Closed-walk bounds for the Γ-matrix Kitaev model on a four-coordinated hexagonal net, K = (3, 2)

Spins 3/2, each with five anticommuting Hermitian matrices Γ that square to 1, sit on an infinite four-coordinated hexagonal net. Its 3D cell has six sites (A1 to A6), and A6(0,0,−3) is A6 shifted by (0,0,−3) cells. Each cell's twelve bonds form two symmetry classes:
class 1, K₁ = 3: A1–A2, A1–A6, A2–A6(0,0,−3), A3–A4, A3–A5, A4–A5(0,0,−3) (making chains)
class 2, K₂ = 2: A1–A3, A1–A4(1,0,1), A2–A4(0,−1,0), A2–A5(0,0,−2), A3–A6(0,1,−1), A5–A6(−1,0,0) (making hexagons)
A site uses a different Γ for each of its bonds in H = Σ K ΓᵢΓⱼ. Bound the ground-state energy per site, e, without assuming a flux sector.

Bounds are rounded outwards (lower ones down, upper ones up). Gaps come from the printed bounds.

Kitaev's mapping turns H into free Majorana fermions with conserved bond signs uᵢⱼ = −uⱼᵢ = ±1. For the best signs, e = −⟨|ε|⟩/2, averaged over the eigenvalues ε of Mᵢⱼ = iKuᵢⱼ. Row sums show |ε| ≤ 10. The moments μₙ = ⟨εⁿ⟩ count closed walks, and odd loops cancel against their reverses. Let w₁, w₂, w₃ be the mean product of iu around these loops, from −1 (π flux) to 1:
w₁: A1–A3–A6(0,1,−1)–A5(1,1,−1)–A2(1,1,1)–A4(1,0,1), one hexagon a cell
w₂: A1–A2–A5(0,0,−2)–A4(0,0,1)–A3(0,0,1)–A5(0,0,1)–A2(0,0,3)–A6, six octagons a cell
w₃: A1–A2–A4(0,−1,0)–A3(0,−1,0)–A6(0,0,−1)–A2(0,0,2)–A5–A3, six octagons a cell
With ΣK² = 26 at A1,
  μ₂ = 26
  μ₄ = 1158
  μ₆ = 60788 + 128w₁
  μ₈ = 3467782 + 22528w₁ + 46656w₂ + 20736w₃
  μ₁₀ = 208179036 + 2672640w₁ + 8514720w₂ + 4043520w₃ + 1684800v
where −1 ≤ v ≤ 1 averages the 60 further loops a cell that 10 steps can trace.

Cauchy–Schwarz gives e ≥ −√μ₂/2 ≥ −2.5496. An even polynomial that touches t = |ε| from above at 3 and 7 uses more:
  53361 + 9223t² − 137t⁴ + t⁶ − 42000t = (t − 3)²(t − 7)²(121 + 20t + t²) ≥ 0.
Averaging gives 42000⟨|ε|⟩ ≤ 195301 + 128w₁, which is at most 195429, at w₁ = 1. So e ≥ −65143/28000 > −2.3266.

For a trial sector, take u = 1 along each bond as listed, but −1 on A1–A2, repeated in every cell. Then w₁ = 1, w₂ = −1 and w₃ = −1/3, and this sector has μ₄ = 1158 and μ₆ = 60916. Hölder's inequality gives e ≤ −√(μ₂³/μ₄)/2 ≤ −1.9479, and polynomials under |ε| of degree 8, 12 and 32 give −2.1551, −2.2050 and −2.2605. An uncertified band sum is −2.2664.

Any even polynomial above |ε| on [0, 10] bounds e from below once every loop is given its worst flux. A linear program picks one of each degree, and Sturm's theorem checks it. The last two columns describe the uncertified optimum, and like the gap they use the loop relations.
degree | loop types | e ≥ | with loop relations | relative gap to −2.2605 | touches at t | w₁, w₂, w₃
2 | 0 | −2.5496 | −2.5496 | 13% | 5.1 | –
4 | 0 | −2.4332 | −2.4332 | 7.6% | 4.4, 10.0 | –
6 | 1 | −2.3222 | −2.3222 | 2.7% | 3.0, 7.4 | 1
8 | 3 | −2.3117 | −2.3117 | 2.3% | 2.9, 7.2, 10.0 | 1, −1, −1
10 | 12 | −2.2989 | −2.2902 | 1.3% | 2.3, 5.6, 7.8 | 1, −1, −0.33
12 | 54 | −2.2989 | −2.2856 | 1.1% | 2.2, 5.2, 7.7, 10.0 | 1, −1, −0.33
14 | 256 | −2.2989 | −2.2793 | 0.83% | 2.0, 4.8, 7.1, 8.2 | 0.5, −0.67, −0.33
The 5354 loop relations at degree 14 are among the linear inequalities that follow when two loops' signs fix that of a third.

The best lower bound is the table's entry for degree 14 with loop relations, from a separate polynomial that isn't printed. So −2.2793 ≤ e ≤ −2.2605. At degree 14 with the loop relations, w₂ ≥ 0.68 would force e ≥ −2.2601, so over 16% of those octagons have π flux. The 0.0188 between the bounds is too wide for this energy argument to fix the sign of w₁, w₂ or w₃.